Two qubits with Heisenberg exchange, and one mode with transverse coupling

With Pauli matrices X, Y, Z and an untruncated oscillator a, in units of a's quantum,
H = 0.25Z₁ + 0.5Z₂ + X₁X₂ + Y₁Y₂ + Z₁Z₂ + a†a + (X₁ + X₂)(a + a†).
Bound the ground energy E from below, by sums of squares and by constraints on the ground state's moments.

Bounds are rounded outwards (lower ones down, upper ones up). Gaps and percentages come from the printed numbers, unless stated otherwise.

H is real and commutes with Z₁Z₂(−1)^(a†a). A Ritz state with up to 20 quanta gives E ≤ −3.06957028, which is S ≈ 0.0540 below the uncoupled level at −3.0156. Dropping the square A†A with A = X₁ + X₂ + a leaves −2 + 0.25Z₁ + 0.5Z₂ − X₁X₂ + Y₁Y₂ + Z₁Z₂, so E ≥ −3.2500, a gap of 3.3 S.

Any other squares A†A may be dropped too, if what remains acts on the qubits alone. Letting A combine a, a† and qubit operators of the same symmetry gives −3.1193, closing 72% of that gap. Further terms in A, the best pair first, with the runners-up in brackets:
Z₂a and Z₂a†: −3.0913, 88% closed (in their place, the pair with Z₁a would reach about −3.0999 and that with X₁X₂a −3.1159).
X₁X₂a and X₁X₂a†: −3.0901, 89% closed (in their place, the pair with iX₁Y₂a would reach about −3.0901 and that with iY₁X₂a −3.0901).
Y₁Y₂a and Y₁Y₂a†: −3.0886, 89% closed (in their place, the pair with Z₁Z₂a would reach about −3.0887 and that with Z₁a −3.0887).
Z₁Z₂a and Z₁Z₂a†: −3.0881, 90% closed (in their place, the pair with Z₁a would reach about −3.0884 and that with iX₁Y₂a −3.0884).

Pruned and rounded, such a certificate is H = R + Σ Qᵢⱼvᵢ†vⱼ, with Q positive semidefinite and given by its lower triangle:
v = (X₁, X₂, iY₂, X₁Z₂, Z₁X₂, iZ₁Y₂, a, a†),
Q = [1.005; 1.005, 1.006; −0.117, −0.118, 0.072; 0.006, 0.007, −0.032, 0.018; 0.005, 0.006, −0.024, 0.013, 0.011; 0.014, 0.014, −0.009, 0.004, 0.003, 0.002; 0.95, 0.949, −0.052, −0.025, −0.019, 0.006, 0.959; 0.05, 0.051, −0.052, 0.025, 0.019, 0.006, 0, 0.041].
Expanding reproduces H's terms with oscillators, here up to adjoints:
X₁a: 0.95 + 0.05 = 1
X₂a: 0.949 + 0.051 = 1
a†a: 0.959 + 0.041 = 1
iY₂a: 0.052 − 0.052 = 0
X₁Z₂a: −0.025 + 0.025 = 0
Z₁X₂a: −0.019 + 0.019 = 0
iZ₁Y₂a: −0.006 + 0.006 = 0
What remains is R = −2.155 + 0.256Z₁ + 0.258Z₂ − 0.946(X₁X₂ − Y₁Y₂) + 0.98Z₁Z₂, whose lowest eigenvalue gives E ≥ −3.137. This short version closes 63% of the first gap.

Allowing every A that is linear in the oscillator is the same as minimizing ⟨H⟩ over moments of degree 2 with all ⟨A†A⟩ ≥ 0, and gives −3.0881. An eigenstate also has ⟨[H, O]⟩ = 0, which that optimum violates. Of the most violated cases, these four gain most, with shares from unrounded bounds:
[H, X₂a] = −1 − X₁X₂ − X₂a + iY₂a − 2i(Y₁Z₂a − Z₁Y₂a) has the mean 0.076. Imposed alone, it closes 24% of what is left.
[H, Z₁X₂a] = −Z₁ − iY₁X₂ − 2i(Y₁a − Y₂a) − Z₁X₂a + iZ₁Y₂a − 2i(Y₁X₂a² + Y₁X₂a†a) has the mean −0.094. Imposed alone, it closes 12% of what is left.
[H, X₁Z₂a] = −Z₂ − iX₁Y₂ + 2i(Y₁a − Y₂a) − X₁Z₂a + 0.5iY₁Z₂a − 2i(X₁Y₂a² + X₁Y₂a†a) has the mean −0.062. Imposed alone, it closes 4.9% of what is left.
[H, X₁a] = −1 − X₁X₂ − X₁a + 0.5iY₁a + 2i(Y₁Z₂a − Z₁Y₂a) has the mean −0.029. Imposed alone, it closes 4.2% of what is left.
A ground state has ⟨O†[H, O]⟩ ≥ 0 as well, since O cannot lower its energy. One case limits the fourth moment:
O = a²: ⟨2(X₁a†²a + X₂a†²a) + 2a†²a²⟩ ≤ 0.

In the table O runs over the products whose commutator fits the degree, and ⟨Oᵢ†[H, Oⱼ]⟩ is a positive matrix.
constraints | moments | lower bound | gap/S | time
degree 2: squares | 27 | −3.0881 | 0.34 | 10 ms
and [H, O] | 27 | −3.0782 | 0.16 | 20 ms
and O†[H, O] | 27 | −3.0762 | 0.12 | 40 ms
degree 4: squares alone | 65 | −3.0881 | 0.34 | 40 ms
and O†[H, O] for O = a² | 65 | −3.0726 | 0.056 | 30 ms
and [H, O] | 65 | −3.0713 | 0.032 | 40 ms
and O†[H, O] | 65 | −3.06957125* | 1.8e-5 | 0.1 s
*Proved, but the solver was too inaccurate to tell whether these constraints give more.
Squares of degree 4 alone gain nothing, as their quartic terms cannot cancel. The solver's residuals are bounded with the ground state's ‖aᵏψ‖ ≤ 2ᵏ, which follows from taking those powers for O. Maximizing ⟨H⟩ under the last row's constraints gives E ≤ −3.0618 with no trial state.

With ⟨H⟩ held below the Ritz bound, the sixth row encloses these moments of the equal mixture of ground states:
moment | first row's optimum (uncertified) | proved
⟨Z₁⟩ | 0.234 | [0.12, 0.20]
⟨Z₂⟩ | −0.355 | [−0.31, −0.28]
⟨X₁X₂⟩ | 0.233 | [0.11, 0.56]
⟨Y₁Y₂⟩ | −0.387 | [−0.44, −0.20]
⟨Z₁Z₂⟩ | −0.369 | [−0.45, −0.21]
⟨X₁a⟩ | −1.227 | [−1.55, −1.09]
⟨X₂a⟩ | −1.172 | [−1.49, −1.03]
⟨a²⟩ | 2.399 | [2.13, 3.04]
⟨a†a⟩ | 2.351 | [2.06, 2.99]